Sum-rule bounds on the polarizability of CSe

CSe has a bond of 1.68 Å, with z pointing from C to Se. Ĥ is the Coulomb Hamiltonian of 8 electrons (32 more are frozen) in 8 orbitals: 9σ² 10σ² 4π⁴ of Hartree–Fock (RHF) in aug-cc-pVDZ, and the 4 virtual combinations spanning their coupled response to an electric field along z. Its rounded integrals define a finite-basis problem, not the continuum one. Energies are in Eh, with totals counted from E(RHF) = −2437.592 Eh. The Fock levels are 9σ −0.681 (59% on Se), 10σ −0.453 (71% on C), 4π −0.425 (74% on Se), v₁ 0.049, v₂ 0.195 and v₃ 0.381. Percentages are uncertified weights of orbitals on atoms and, below, of vectors in excitations i → a of the RHF determinant (only the largest are listed).

ψ is the lowest of 492 ¹A₁ states (in C₂v). An excited state n, at ω above it, has strength s = |⟨n|Z|ψ⟩|², where Z sums the electrons' coordinates. Bound α_zz = 2Σs/ω in atomic units, from the sums m_k = Σsωᵏ, which are expectation values in ψ, and a sharp floor under ω. Bounds are rounded outwards. Widths are taken from the printed bounds; other table entries, intermediate steps and diagnostics use unrounded values.

Z takes ψ into 491 excited ¹A₁ states, as 55% 4π → v₁ and 33% 10σ → v₂. The lowest (97% 4π → v₁) has ω ≥ Δ = 0.230. Both ψ and Δ come from an untimed diagonalization, and are then verified. The sums are m₀ = 9.36543, m₁ = 3.89464, m₂ = 1.67575 and m₃ = 0.770215. Putting every ω at Δ gives Unsöld's α_zz ≤ 2m₀/Δ = 18.731/0.230 ≈ 81.5. The mean is a₁ = m₁/m₀ = 0.41585, so by convexity α_zz ≥ 18.731/0.41585 ≈ 45.0. With the variance b₁² = m₂/m₀ − a₁² ≈ 0.00600, the worst case is a 2×2 matrix with elements a₁, b₁ and a* that has one level at Δ. That needs a* = 0.230 + 0.00600/(0.41585 − 0.230) ≈ 0.2623, so α_zz ≤ 18.731/(0.41585 − 0.00600/0.2623) ≈ 47.7. From m₃ the true element is a₂ ≈ 0.8903, and 18.731/(0.41585 − 0.00600/0.8903) ≈ 45.78 is a lower bound again. In general the sums through m_2k fix k Lanczos steps, and α_zz = 2m₀/(a₁ − b₁²/(a₂ − b₂²/…)). As the derivatives of 1/ω alternate in sign, this is too low when cut off after a_k (Gauss), and too high when closed by the a* that puts a pole at Δ (Radau):
k | a_k | b_k | a* | α_zz ≥ | ≤ | width/middle
1 | 0.4159 | 0.07744 | 0.2623 | 45.0 | 47.7 | 5.8%
2 | 0.8903 | 0.4400 | 0.5382 | 45.78 | 46.31 | 1.2%
3 | 1.605 | 0.6785 | 0.6616 | 45.90 | 46.03 | 0.28%
4 | 1.836 | 0.7644 | 0.7275 | 45.928 | 45.959 | 0.067%
5 | 2.000 | 0.9625 | 0.9579 | 45.9345 | 45.9441 | 0.021%

The 5 steps take 1 ms. At k = 2, Gauss puts the rounded strengths 9.134 at 0.404 and 0.231 at 0.903, and Radau 0.506 at 0.230, 8.796 at 0.421 and 0.064 at 1.193. The uncertified spectrum's main lines are 0.684 at 0.342 (58% 4π → v₁), 7.87 at 0.401 (53% 10σ → v₂) and 0.269 at 0.599 (40% 10σ 4π → v₁ v₂). Radau's pole at Δ gives 9.5% of its bound, but that level is dark. The upper side has 70% of the unrounded slack. The oscillator strengths sum to 2m₁ = 7.79, against 8 active electrons.

For comparison, coupled Hartree–Fock with all electrons and all of aug-cc-pVDZ gives α_zz = 46.7 (uncertified). At a frequency ν < 0.230, 2/ω becomes 1/(ω − ν) + 1/(ω + ν). At k = 5, the ν² coefficient of α_zz lies in [285.4, 287.0], and α_zz(ν) in:
ν | k = 1 | k = 2 | k = 5
0.069 | [46.3, 49.8] | [47.15, 47.89] | [47.336, 47.355]
0.14 | [50.7, 58.7] | [51.9, 54.1] | [52.328, 52.412]
0.21 | [60.4, 118.1] | [62.6, 82.3] | [63.4, 64.8]

Changing C–Se from 1.68 Å, with new orbitals:
C–Se | Δ | m₀ | a₁ | b₁ | α_zz at k = 1 | at k = 5
1.50 Å | 0.269 | 8.542 | 0.4337 | 0.0736 | [39.3, 41.1] | [40.0980, 40.1001]
2.00 Å | 0.175 | 10.79 | 0.3867 | 0.0925 | [55.8, 62.3] | [57.922, 57.999]
2.30 Å | 0.139 | 11.84 | 0.3581 | 0.107 | [66.1, 79.4] | [70.19, 70.46]

So α_zz rises at each step from 1.50 Å to 2.30 Å.